Proving the ground-state spin of a complete bipartite graph of 2 and 6 sites as the repulsion varies

The eight sites have one orbital each, and the 12 bonds are 2–3, 1–3, 1–4, 1–5, 1–6, 1–7, 1–8, 2–4, 2–5, 2–6, 2–7 and 2–8. The Hamiltonian is H = −t Σ hᵢⱼ + U Σ nᵢ↑nᵢ↓ + V Σ (nᵢ − 1)(nⱼ − 1), where hᵢⱼ = Σσ (c†ᵢσ cⱼσ + h.c.) hops along a bond. Here t = 1 and V = 2 on the bonds, so energies are in units of t.

E(S) is the finite model's lowest energy with seven electrons and total spin S. Which spin is lowest at each point of 4 ≤ U ≤ 16?

Lower bounds are rounded down (after a tiny safety margin that can shift even round values), intervals where the spin is proved are rounded inwards, and those that contain a crossing outwards. Percentages come from the printed intervals.

The one-electron levels are ±3.464 and 0 (six times), so seven free electrons leave an open shell, with five in the six orbitals at 0. Values on a grid prove nothing in between, but each E is a minimum of functions linear in U, and so is concave. It therefore lies above the chord through any two lower bounds, between their points, and below the straight line ⟨H(U)⟩ of any one trial state, whose slope is that state's number of doubly occupied sites. The lower bounds below come from verified Cholesky factorizations (the numbers of multiplets are 2352 for S = 1/2 and 216 for S = 5/2; 34 s in all), and the lines from the lowest state at each point, rounded upwards.

U | E(1/2) ≥ | line above E(1/2) | E(5/2) ≥ | line above E(5/2) | other spins ≥
4 | −7.7928 | −14.1145 + 1.5805U | −6.0001 | −7.8431 + 0.4608U | −7.7680
5 | −6.2666 | −13.593 + 1.4653U | −5.5725 | −7.5467 + 0.3949U | −6.2214
5.5 | −5.5522 | −13.1956 + 1.3898U | −5.3830 | −7.3828 + 0.3637U | −5.4937
6 | −5.0490 | −6.8554 + 0.3011U | −5.2086 | −7.2125 + 0.334U | −4.9415
8 | −4.5613 | −6.1206 + 0.195U | −4.6454 | −6.5212 + 0.2345U | −4.4591
10 | −4.2416 | −5.5441 + 0.1303U | −4.2505 | −5.9006 + 0.1651U | −4.1611
10.5 | −4.1795 | −5.4247 + 0.1186U | −4.1714 | −5.7631 + 0.1517U | −4.1052
12 | −4.0235 | −5.1164 + 0.0911U | −3.9699 | −5.3945 + 0.1188U | −3.9677
14 | −3.8677 | −4.7987 + 0.0666U | −3.7653 | −4.9957 + 0.0879U | −3.8349
16 | −3.7518 | −4.5582 + 0.0505U | −3.6525 | −4.0844 + 0.027U | −3.7388

The lines above E(1/2) from U = 14 and 16 meet at U ≈ 14.938, at a height of −3.8038. The nearest rival chord, under the other spins, is at −3.7898 there and clears both ends too, so S = 1/2 on that whole interval. Between U = 10.5 and 10, the chord under E(5/2) minus the line −5.4247 + 0.1186U above E(1/2) goes from 0.0080 to −0.0118, which gives S = 1/2 from 10.5 down to 10.30. Between U = 6 and 5.5, the chord under E(1/2) minus the line −7.2125 + 0.334U above E(5/2) goes from 0.1595 to −0.1767, which gives S = 5/2 from 6 down to 5.77. The points were chosen one at a time, each near the middle of a long stretch that was still open. Using every interval's chords and the lines from its two ends, they decide this much:

point added | proved | share of the range left open
4 and 16 | S = 1/2 on (4, 4.01) and (15.97, 16) | 99.7%
8 | S = 1/2 on (4, 4.03) and (15.72, 16); S = 5/2 on (7.86, 8.62) | 91%
12 | S = 1/2 on (4, 4.03), (11.32, 13.63) and (14.31, 16); S = 5/2 on (7.86, 8.83) | 58%
6 | S = 1/2 on (4, 4.14), (11.32, 13.63) and (14.31, 16); S = 5/2 on (5.85, 8.83) | 41%
10 | S = 1/2 on (4, 4.14), (10.92, 13.63) and (14.31, 16); S = 5/2 on (5.85, 10.14) | 26%
5 | S = 1/2 on (4, 5.24), (10.92, 13.63) and (14.31, 16); S = 5/2 on (5.82, 10.14) | 17%
10.5 | S = 1/2 on (4, 5.24), (10.3, 13.63) and (14.31, 16); S = 5/2 on (5.82, 10.19) | 11%
14 | S = 1/2 on (4, 5.24) and (10.3, 16); S = 5/2 on (5.82, 10.19) | 5.8%
5.5 | S = 1/2 on (4, 5.66) and (10.3, 16); S = 5/2 on (5.77, 10.19) | 1.8%

The doublet and the sextet cross somewhere in 5.66 ≤ U ≤ 5.77. At U = 5.5 their lines' slopes are 1.3898 and 0.3637, so raising U favours the sextet. The sextet and the doublet cross somewhere in 10.19 ≤ U ≤ 10.30. At U = 10 their lines' slopes are 0.1651 and 0.1303, so raising U favours the doublet.